A donor in a square quantum well in a strong magnetic field

A unit charge sits at the origin, and the electron is kept to −1 < z < 1 by hard walls, with no image forces. In effective atomic units the nonrelativistic electron has H = ½(p + A)² − 25 − 1/r, with A = 25(−y, x, 0), so B = 50, and the lowest Landau level is at 0. In the 3D continuum, enclose E, the second level with L_z = −2.

Bounds, including those on constants and percentages, are rounded outwards (lower ones down, upper ones up), as are the least and greatest depths. Gaps and percentages come from the printed numbers.

Binding is measured from the empty well's second level, ½π² ≈ 4.934802.

The Landau level n costs 50n. Let Vₙ(z) be the attraction's element between levels 0 and n. A unit charge at the origin has V₀ = 5·[(3 − 4ζ² + 4ζ⁴)g + 6ζ − 4ζ³]/8, with ζ = 5·|z| and g = √π exp(ζ²) erfc ζ. That peaks at (3/8)√(25π) ≤ 3.33, where (Vₙ/V₀)² = 1/12, 3/128 and 5/512 for n = 1, 2, 3, and falls as 1/|z| − 0.06/|z|³. On n ≥ 1, a computed matrix norm gives 1/r ≤ 0.53n√B, so the attraction and E use at most 0.53/√50 + 4.9349/50 ≤ 0.18 of those levels' cost. Completing the square on them puts E between the second levels of the 1D wells V₀ and
  W = V₀ + Y/0.82,  Y = Σ Vₙχₙ over all n ≥ 1.
Freezing z gives χₙ = Vₙ/(50n), and Schur's test allows the smoothed χₙ = (50n + ½p_z²)⁻¹Vₙ, taken on the whole line. The table's Y is summed from unrounded Vₙ.
z | axial attraction | V₀ | V₁ | V₂ | frozen Y | smoothed Y
0 | ∞ | 3.32 | 0.959 | 0.51 | 0.022 | 0.018
0.075 | 13.3 | 3.19 | 0.849 | 0.42 | 0.017 | 0.015
0.15 | 6.67 | 2.89 | 0.646 | 0.27 | 0.0093 | 0.0090
0.3 | 3.33 | 2.26 | 0.331 | 0.096 | 0.0023 | 0.0026
0.6 | 1.67 | 1.45 | 0.0962 | 0.014 | 1.9e-4 | 2.2e-4

The nodes of u″ = −q²u, q² = 2(depth + ε), count the levels below ε. Take ε = 3.06 with the frozen W's greatest depth in each step, and ε = 3.27 with V₀'s least. Start from u(0) = 0, by symmetry, and carry q and u′/u unrounded.
z | greatest | q | final u′/u | least | q | final u′/u
0 to 0.17 | 3.36 | 3.58 | 5.14 | 2.8 | 3.48 | 5.18
0.17 to 0.24 | 2.82 | 3.43 | 3.14 | 2.49 | 3.39 | 3.18
0.24 to 0.3 | 2.51 | 3.34 | 2.07 | 2.26 | 3.33 | 2.10
0.3 to 0.35 | 2.27 | 3.26 | 1.39 | 2.08 | 3.27 | 1.41
0.35 to 0.41 | 2.1 | 3.21 | 0.702 | 1.89 | 3.21 | 0.723
0.41 to 0.46 | 1.91 | 3.15 | 0.194 | 1.76 | 3.17 | 0.208
0.46 to 0.52 | 1.77 | 3.11 | −0.388 | 1.61 | 3.12 | −0.379
0.52 to 0.58 | 1.63 | 3.06 | −0.980 | 1.48 | 3.08 | −0.979
0.58 to 0.66 | 1.5 | 3.02 | −1.87 | 1.34 | 3.04 | −1.88
0.66 to 0.75 | 1.35 | 2.97 | −3.25 | 1.21 | 2.99 | −3.28
0.75 to 1 | 1.22 | 2.93 | −1830 | 0.946 | 2.90 | 3810 (after a node)
With 0 and 1 nodes in z > 0, 3.06 ≤ E ≤ 3.27.

With fine steps, and χ₁ to χ_N smoothed and used in the trial f(z)(|0⟩ + Σχₙ|n⟩):
N | lower | upper | gap/binding | seconds
0 | 3.1665 | 3.1684 | 0.11% | 0.1
1 | 3.16649 | 3.16747 | 0.055% | 0.1
3 | 3.16648 | 3.16740 | 0.052% | 0.1
10 | 3.16648 | 3.16740 | 0.052% | 0.1
Relative gaps use the electron's binding energy at the best upper bound, 1.767402. The adiabatic approximation, which keeps V₀ alone, has its level between 3.16828 and 3.16838. So the fine steps account for a gap of at most 0.0057%, and that approximation misses between 0.049% and 0.11% of the binding.

The adiabatic state has ⟨V₀⟩ ≈ 1.78 and √⟨z²⟩ ≈ 0.521 (uncertified), and rms distance from the axis √(6/50) ≈ 0.346.

Varying the lower wall's z at fixed width:
lower wall's z | lower | upper
0 | 3.73288 | 3.73338
−0.25 | 3.3326 | 3.3337
−0.5 | 3.0949 | 3.0961
−0.75 | 3.1131 | 3.1142
−1 | 3.16648 | 3.16740